The order of the low levels of two electrons on charges 1/2, 3/2 and 1/2 (isosceles triangle with apex angle 90°, R = 1.5 bohr)

Two electrons move in the continuum around fixed point charges: X(1) and X(3) are each a distance R from X(2), at an angle of 90°, where R = 1.5. In atomic units Ĥ = h₁ + h₂ + 1/r₁₂, with h = −∇²/2 − (1/2)/r_X(1) − (3/2)/r_X(2) − (1/2)/r_X(3). Energies omit the Coulomb energy among the centres, 2·(3/4)/1.5 + (1/4)/2.121 ≈ 1.118. The point group is C2v, with X(1) at (0, 1.06, −0.64), X(2) at (0, 0, 0.42) and X(3) at (0, −1.06, −0.64). Levels are numbered 1¹A₁, 2¹A₁, … in each sector. How much of their order can be proved?

Bounds are rounded outwards (lower ones down, upper ones up). Gaps come from the printed numbers.

The states of h below −0.154 are counted by the eigenvalues above 1 of its Birman–Schwinger kernel. Expanding that in 1518 Sturmians, with a bound on the rest, shows that eigenvalue number 31 is at most 0.914, so there are only 30: 13×a₁ + 7×b₂ + 7×b₁ + 3×a₂. Gaussian orbitals |i⟩ approximate those, and 6×a₁ + 3×b₁ + 3×b₂ + a₂ more allow for correlation. Bounds on their residuals prove h ≥ Σ eᵢ|i⟩⟨i| − 0.154(1 − P), where P projects on all 43. These are the main ones used below, with their radius about the centre of charge, their mean inverse distance from each kind of centre (which shows where they sit) and their e:

orbital | √⟨r²⟩ | ⟨1/r_X(1)⟩ | ⟨1/r_X(2)⟩ | e
1a₁ | 1.13 | 0.70 | 1.52 | −1.7962
2a₁ | 2.26 | 0.60 | 0.63 | −0.7856
1b₂ | 2.29 | 0.63 | 0.55 | −0.7786
1b₁ | 2.59 | 0.44 | 0.51 | −0.6665
3a₁ | 3.4 | 0.34 | 0.47 | −0.5834

Without repulsion a configuration has its bare energy, the sum of its e. A state with an electron outside P is only known to lie above −1.7962 − 0.154 = −1.9502, a ceiling on every bound from these orbitals. Bazley's projection restores part of the repulsion: by Cauchy–Schwarz, 1/r₁₂ is at least the operator that is (Q r₁₂ Q)⁻¹ on a set Q of configurations and 0 elsewhere, so that replacement lowers every level. Here Q holds all 1849 products, and the true Ĥ in the same space gives upper bounds (18 s). Each gap is relative to the level's distance below the one-electron ion at −1.796.

level | leading configuration (uncertified) | its bare energy | lower | upper | gap
1¹A₁ | (1a₁)² 91% | −1.7962 − 1.7962 = −3.5924 | −2.785 | −2.751 | 3.6%
1³A₁ | 1a₁ 2a₁ 88% | −1.7962 − 0.7856 = −2.5818 | −2.166 | −2.161 | 1.4%
1³B₂ | 1a₁ 1b₂ 91% | −1.7962 − 0.7786 = −2.5748 | −2.152 | −2.147 | 1.4%
1¹B₂ | 1a₁ 1b₂ 76% | −1.7962 − 0.7786 = −2.5748 | −2.099 | −2.088 | 3.8%
2¹A₁ | 1a₁ 2a₁ 67% | −1.7962 − 0.7856 = −2.5818 | −2.094 | −2.082 | 4.2%
1³B₁ | 1a₁ 1b₁ 85% | −1.7962 − 0.6665 = −2.4627 | −2.078 | −2.074 | 1.4%
2³A₁ | 1a₁ 3a₁ 83% | −1.7962 − 0.5834 = −2.3796 | −2.060 | −2.057 | 1.1%
1¹B₁ | 1a₁ 1b₁ 71% | −1.7962 − 0.6665 = −2.4627 | −2.050 | −2.044 | 2.4%
3¹A₁ | 1a₁ 3a₁ 67% | −1.7962 − 0.5834 = −2.3796 | −2.033 | −2.026 | 3.0%

The same calculation puts every other level at −1.951 or above, so exactly 5·1 + 4·3 = 17 states lie lower, counting each level's spin and spatial degeneracy. The proved order is 1¹A₁ < 1³A₁ < 1³B₂ < {1¹B₂, 2¹A₁} < 1³B₁ < 2³A₁ < 1¹B₁ < 3¹A₁, with overlapping enclosures in braces. Repulsion puts 2³A₁ below 1¹B₁, although 1a₁ 3a₁ starts 0.0831 above 1a₁ 1b₁.

Separate Temple–Lehmann bounds with correlated Gaussians narrow 1¹A₁ to [−2.75460247, −2.75460019], 1³A₁ to [−2.162681, −2.162557], 1³B₂ to [−2.1489139, −2.1488832], 2¹A₁ to [−2.08470, −2.08451] and 3¹A₁ to [−2.02771, −2.02748]. That sharpens the order to 1¹A₁ < 1³A₁ < 1³B₂ < 1¹B₂ < 2¹A₁ < 1³B₁ < 2³A₁ < 1¹B₁ < 3¹A₁.

Where one configuration makes up at least half of both a triplet and a singlet of the same symmetry, the best of these enclosures test Hund's rule. The means are those of the pure configuration in each spin:

configuration | levels | ⟨r₁₂⟩ | ⟨1/r₁₂⟩ | singlet − triplet | lower level
1a₁ 2a₁ | 1³A₁, 2¹A₁ | 2.54, 2.22 | 0.463, 0.625 | [0.077857, 0.078171] | triplet
1a₁ 1b₂ | 1³B₂, 1¹B₂ | 2.52, 2.20 | 0.467, 0.598 | [0.0498832, 0.0609139] | triplet
1a₁ 1b₁ | 1³B₁, 1¹B₁ | 2.71, 2.47 | 0.438, 0.532 | [0.024, 0.034] | triplet
1a₁ 3a₁ | 2³A₁, 3¹A₁ | 3.27, 3.18 | 0.360, 0.443 | [0.02929, 0.03252] | triplet